A waveguide of width 5 with two bulges

x | 0 | 1 | 3 | 7 | 9 | 11 | 17 | 20 | 22
ceiling | 5 | 7 | 3 | 6 | 6 | 8 | 11 | 11 | 5
floor | 0 | 1 | 0 | 1 | 0 | 1 | 2 | 1 | 0

Two hard walls run straight between these heights, and level beyond them. Bound the eigenvalues λₙ of −∇² below the continuum.

Bounds are rounded outwards (lower ones down, upper ones up), and all levels with the potential V are rounded down. Gaps and percentages come from the printed numbers.

The continuum's edge is π²/25 = 0.3947842. A cross-section of width w costs at least V = π²/w², so the lowest level of −f″ + Vf is a lower bound. Trial states f(x) times the local transverse ground state instead see W = V + (π²(a² + ab + b²)/3 + (a − b)²/4)/w², where a and b are the floor's and ceiling's slopes. So every level of −f″ + Wf is an upper bound (Born–Huang).

x | w | a, b | Ww²
0 to 1 | 5 to 6 | 1, 2 | 10π²/3 + 1/4 = 33.15
1 to 3 | 6 to 3 | −1/2, −2 | 11π²/4 + 9/16 = 27.70
3 to 7 | 3 to 5 | 1/4, 3/4 | 61π²/48 + 1/16 = 12.61
7 to 9 | 5 to 6 | −1/2, 0 | 13π²/12 + 1/16 = 10.75
9 to 11 | 6 to 7 | 1/2, 1 | 19π²/12 + 1/16 = 15.69
11 to 17 | 7 to 9 | 1/6, 1/2 | 121π²/108 + 1/36 = 11.09
17 to 20 | 9 to 10 | −1/3, 0 | 28π²/27 + 1/36 = 10.26
20 to 22 | 10 to 5 | −1/2, −3 | 55π²/12 + 25/16 = 46.80

At the energy edge − κ², the solution that decays on the left starts with f′/f = κ. By Sturm, a level lies lower exactly if f has a node or ends with f′/f < −κ. In unit steps, integrate with each step's least V at κ = 0.48, and with its largest W at κ = 0.4. The integration carries unrounded values.

to x | w there | least V | f′/f | largest W | f′/f
1 | 6 | 0.274 | 0.400 | 1.326 | 0.935
2 | 9/2 | 0.274 | 0.365 | 1.368 | 1.048
3 | 3 | 0.487 | 0.494 | 3.078 | 1.659
4 | 7/2 | 0.806 | 0.728 | 1.401 | 1.134
5 | 4 | 0.617 | 0.687 | 1.029 | 0.928
6 | 9/2 | 0.487 | 0.604 | 0.788 | 0.782
7 | 5 | 0.395 | 0.524 | 0.622 | 0.665
8 | 11/2 | 0.326 | 0.453 | 0.430 | 0.522
9 | 6 | 0.274 | 0.389 | 0.356 | 0.425
10 | 13/2 | 0.234 | 0.331 | 0.436 | 0.439
11 | 7 | 0.201 | 0.277 | 0.371 | 0.401
12 | 22/3 | 0.184 | 0.232 | 0.226 | 0.280
13 | 23/3 | 0.168 | 0.191 | 0.206 | 0.196
14 | 8 | 0.154 | 0.152 | 0.189 | 0.124
15 | 25/3 | 0.142 | 0.112 | 0.173 | 0.054
16 | 26/3 | 0.131 | 0.071 | 0.160 | −0.022
17 | 9 | 0.122 | 0.026 | 0.148 | −0.114
18 | 28/3 | 0.113 | −0.025 | 0.127 | −0.256
19 | 29/3 | 0.106 | −0.088 | 0.118 | −0.516
20 | 10 | 0.099 | −0.170 | 0.110 | −1.400
21 | 15/2 | 0.099 | −0.287 | 0.832 | node
22 | 5 | 0.175 | −0.387 | 1.872 | –

The first ends above −0.48 with no node, so no level is below 0.1643. The second has a node, so λ₁ ≤ 0.2348. These and finer steps give these levels, where with V only the first is a bound:

step | levels with V | with W
1 | 0.1668, 0.2777, 0.3946931 | 0.2270
1/4 | 0.1733, 0.2892 | 0.2180, 0.38626
1/32 | 0.1755, 0.2930 | 0.2156, 0.3813

Cutting off a lead 1.5 widths down with a Robin wall of coefficient κ leaves a tail that costs at least its threshold minus κ². So λₙ is at least the smaller of that and the cut region's n-th level, which finite elements bound by Lehmann–Goerisch. The same functions, with tails that decay at the rate κ, give upper bounds. Binding is the edge minus the upper bound.

n | κ | lower | upper | binding/edge | gap/binding
1 | 0.4328 | 0.207367 | 0.207368 | 47.5% | 0.00053%
2 | 0.2043 | 0.353011 | 0.353015 | 10.6% | 0.0096%

Neumann cuts at x = 0 and 22 leave level 3 at or above 0.4664, so exactly two levels lie below the edge. Of the binding energies of the first two, in steps of 1/32, V gives 117% and 244%, and W gives 96% and 32%.